Intermediate Hamiltonians for the Hellmann pseudopotential

In the continuum in three dimensions, H = −½∇² + V(r) in atomic units, with V(r) = −1/r + 20e^(−0.5r)/r. Bound the lowest level E with ℓ = 0 and with ℓ = 1, by splitting off a solvable Coulomb Hamiltonian H₀ and projecting the rest on N functions. Errors, in brackets, are relative to the binding energy.

Bounds are rounded outwards (lower ones down, upper ones up), and the Sturmians' κ and Z in the safe direction. Errors come from the printed numbers.

Write H = H₀ + W with W > 0. By Cauchy–Schwarz, W ≥ Σ|i⟩(B⁻¹)ᵢⱼ⟨j| for any N functions, where Bᵢⱼ = ⟨i|1/W|j⟩. Bazley takes H₀'s lowest eigenstates, so the levels are bounded below by those of an N×N matrix, but capped at the first level of H₀ that is left out. Ritz's upper bound uses ⟨i|W|j⟩ in place of B⁻¹. Integrals and eigenvalues are enclosed in interval arithmetic, and errors are measured from the middle of a validated node count's interval. The tables give that matrix's lowest eigenvalue, the cap, and the resulting bounds.

For ℓ = 0, −0.05927783 < E < −0.05927782, and the next level is between −0.032628 and −0.032627. The base potential −1.05/r leaves W = 0.05/r + 20e^(−0.5r)/r. H₀'s levels begin −0.55125, −441/3200 and −49/800, and its first two reduced radial functions are r e^(−21r/20) and (1 − 21r/40)r e^(−21r/40). In the first, ⟨1/W⟩ ≈ 0.2096534, whose inverse 4.76978 replaces ⟨W⟩ = 929649/67600 ≈ 13.7522. For N = 2, with normalized functions, B ≈ [[0.2096534, −0.3293759], [−0.3293759, 11.89575]] and B⁻¹ ≈ [[4.98670, 0.138074], [0.138074, 0.0878867]].
N | matrix's lowest | cap | lower | Ritz | lower, next level
1 | 4.219 | −441/3200 | −0.1379 (133%) | 13.3 (22500%) | −0.138 (323%)
2 | −0.05417 | −49/800 | −0.0613 (3.4%) | 0.376 (734%) | −0.0613 (88%)
3 | −0.0599702 | −441/12800 | −0.05998 (1.2%) | −0.0579 (2.3%) | −0.0345 (5.7%)
4 | −0.059969 | −0.02205 | −0.05997 (1.2%) | −0.0581 (2.0%) | −0.03302 (1.2%)
6 | −0.059969 | −9/800 | −0.05997 (1.2%) | −0.05827 (1.7%) | −0.03302 (1.2%)
The cap sets the lower bound on E at N = 1 and 2.

The deeper base −1.9/r, tuned for N = 6, has the levels −1.805, −0.45125 and −361/1800. In its lowest state, ⟨1/W⟩ ≈ 0.0639120, whose inverse 15.6465 replaces ⟨W⟩ = 5803379/184900 ≈ 31.3866. For N = 2, with normalized functions, B ≈ [[0.0639120, −0.0494057], [−0.0494057, 0.835024]] and B⁻¹ ≈ [[16.3964, 0.970125], [0.970125, 1.25497]].
N | matrix's lowest | cap | lower | Ritz | lower, next level
1 | 13.84 | −0.45125 | −0.452 (663%) | 29.6 (50000%) | −0.452 (1290%)
2 | 0.7358 | −361/1800 | −0.201 (239%) | 2.00 (3470%) | −0.201 (516%)
3 | −0.02627 | −361/3200 | −0.1129 (90%) | 0.070 (218%) | −0.1129 (246%)
4 | −0.059149 | −0.0722 | −0.0722 (22%) | −0.05860 (1.1%) | −0.0722 (121%)
6 | −0.05928367 | −361/9800 | −0.0592837 (0.0099%) | −0.059257 (0.035%) | −0.0369 (13%)
The cap sets the lower bound on E at N = 1, 2, 3 and 4.

Bound Coulomb states are not complete, but the Sturmians Sₙ, which are r e^(−κr) times Laguerre polynomials orthonormal in the weight 1/r, are. With a base −Z/r, they make H₀ + ½κ² diagonal, with entries κ(n + 1) − Z for n = 0, 1, …. Projecting W on Sₙ/r then proves E ≥ −½κ² if that diagonal plus B⁻¹ is positive, and no omitted entry is negative. Any Z ≥ 1 keeps W positive, and Z is taken about as large as the omitted entries allow. The Ritz column uses its own κ, at which −½κ² is its result. For N = 1, κ = 0.525 and Z = 1.05 give the entries −0.525 and 0, and B⁻¹ ≈ 5.70402 lifts the first to 5.2. For N = 2, κ = 0.3519 and Z = 1.05 give the entries −0.6981, −0.3462 and 0.0057. Then B ≈ [[0.39980832, −0.69646513], [−0.69646513, 2.4182377]], and the sum [[4.321408, 1.445645], [1.445645, 0.4836775]] has determinant 0.00028.
N | κ | Z | lower | Sturmian Ritz | time
1 | 0.525 | 1.05 | −0.1379 (133%) | none found | 50 ms
2 | 0.3519 | 1.05 | −0.0620 (4.6%) | −0.0262 (56%) | 0.2 s
3 | 0.34527 | 1.38 | −0.05961 (0.56%) | −0.0534 (9.9%) | 0.3 s
4 | 0.34445 | 1.72 | −0.059323 (0.076%) | −0.05868 (1.0%) | 0.3 s
6 | 0.344347 | 2.4 | −0.0592875 (0.016%) | −0.05916 (0.20%) | 0.4 s
From below, these Sturmians don't beat the best result with six bound states.

For ℓ = 1, −0.05236871 < E < −0.05236870, and the next level is between −0.0294981 and −0.0294980. With the base −1.05/r, H₀'s levels begin −441/3200, −49/800 and −441/12800, and its first two reduced radial functions are r²e^(−21r/40) and (1 − 7r/40)r²e^(−7r/20). In the first, ⟨1/W⟩ ≈ 6.94067, whose inverse 0.144078 replaces ⟨W⟩ ≈ 1.11870. For N = 2, with normalized functions, B ≈ [[6.94067, −16.7732], [−16.7732, 147.534]] and B⁻¹ ≈ [[0.198660, 0.0225858], [0.0225858, 0.00934588]].
N | matrix's lowest | cap | lower | Ritz | lower, next level
1 | 0.00627 | −49/800 | −0.0613 (17%) | 0.99 (1990%) | −0.0613 (108%)
2 | −0.05626 | −441/12800 | −0.0563 (7.5%) | −0.0426 (19%) | −0.0345 (17%)
3 | −0.05574 | −0.02205 | −0.0558 (6.6%) | −0.0486 (7.2%) | −0.0319 (8.1%)
4 | −0.05551 | −49/3200 | −0.0556 (6.2%) | −0.0494 (5.7%) | −0.0317 (7.5%)
6 | −0.05531 | −441/51200 | −0.0554 (5.8%) | −0.0500 (4.5%) | −0.0315 (6.8%)
The cap sets the lower bound on E at N = 1.

The deeper base −1.7/r, tuned for N = 6, has the levels −0.36125, −289/1800 and −289/3200. In its lowest state, ⟨1/W⟩ ≈ 0.803334, whose inverse 1.24481 replaces ⟨W⟩ = 38980983/11712800 ≈ 3.32807. For N = 2, with normalized functions, B ≈ [[0.803334, −0.948798], [−0.948798, 6.93526]] and B⁻¹ ≈ [[1.48471, 0.203120], [0.203120, 0.171979]].
N | matrix's lowest | cap | lower | Ritz | lower, next level
1 | 0.8836 | −289/1800 | −0.161 (207%) | 2.97 (5770%) | −0.161 (446%)
2 | −0.02452 | −289/3200 | −0.0904 (73%) | 0.091 (274%) | −0.0904 (206%)
3 | −0.0523386 | −0.0578 | −0.0578 (10%) | −0.05188 (0.93%) | −0.0578 (96%)
4 | −0.0523843 | −289/7200 | −0.052385 (0.031%) | −0.052304 (0.12%) | −0.0402 (36%)
6 | −0.0523816 | −289/12800 | −0.052382 (0.025%) | −0.052322 (0.089%) | −0.029509 (0.037%)
The cap sets the lower bound on E at N = 1, 2 and 3.

With Sturmians, the entries are κ(n + 2) − Z. For N = 1, κ = 0.35 and Z = 1.05 give the entries −0.35 and 0, and B⁻¹ ≈ 0.569382 lifts the first to 0.22. For N = 2, κ = 0.3249 and Z = 1.29 give the entries −0.6402, −0.3153 and 0.0096. Then B ≈ [[1.0045195, −0.85089873], [−0.85089873, 1.8711424]], and the sum [[0.979037, 0.736345], [0.736345, 0.553985]] has determinant 0.00017.
N | κ | Z | lower | Sturmian Ritz | time
1 | 0.35 | 1.05 | −0.0613 (17%) | −0.0165 (68%) | 40 ms
2 | 0.3249 | 1.29 | −0.05279 (0.80%) | −0.0450 (14%) | 0.1 s
3 | 0.3238 | 1.61 | −0.052424 (0.11%) | −0.05190 (0.90%) | 0.2 s
4 | 0.32371 | 1.94 | −0.052395 (0.050%) | −0.05222 (0.28%) | 0.2 s
6 | 0.323647 | 2.5 | −0.0523737 (0.0095%) | −0.052313 (0.11%) | 0.4 s
From below, six Sturmians beat the best result with six bound states.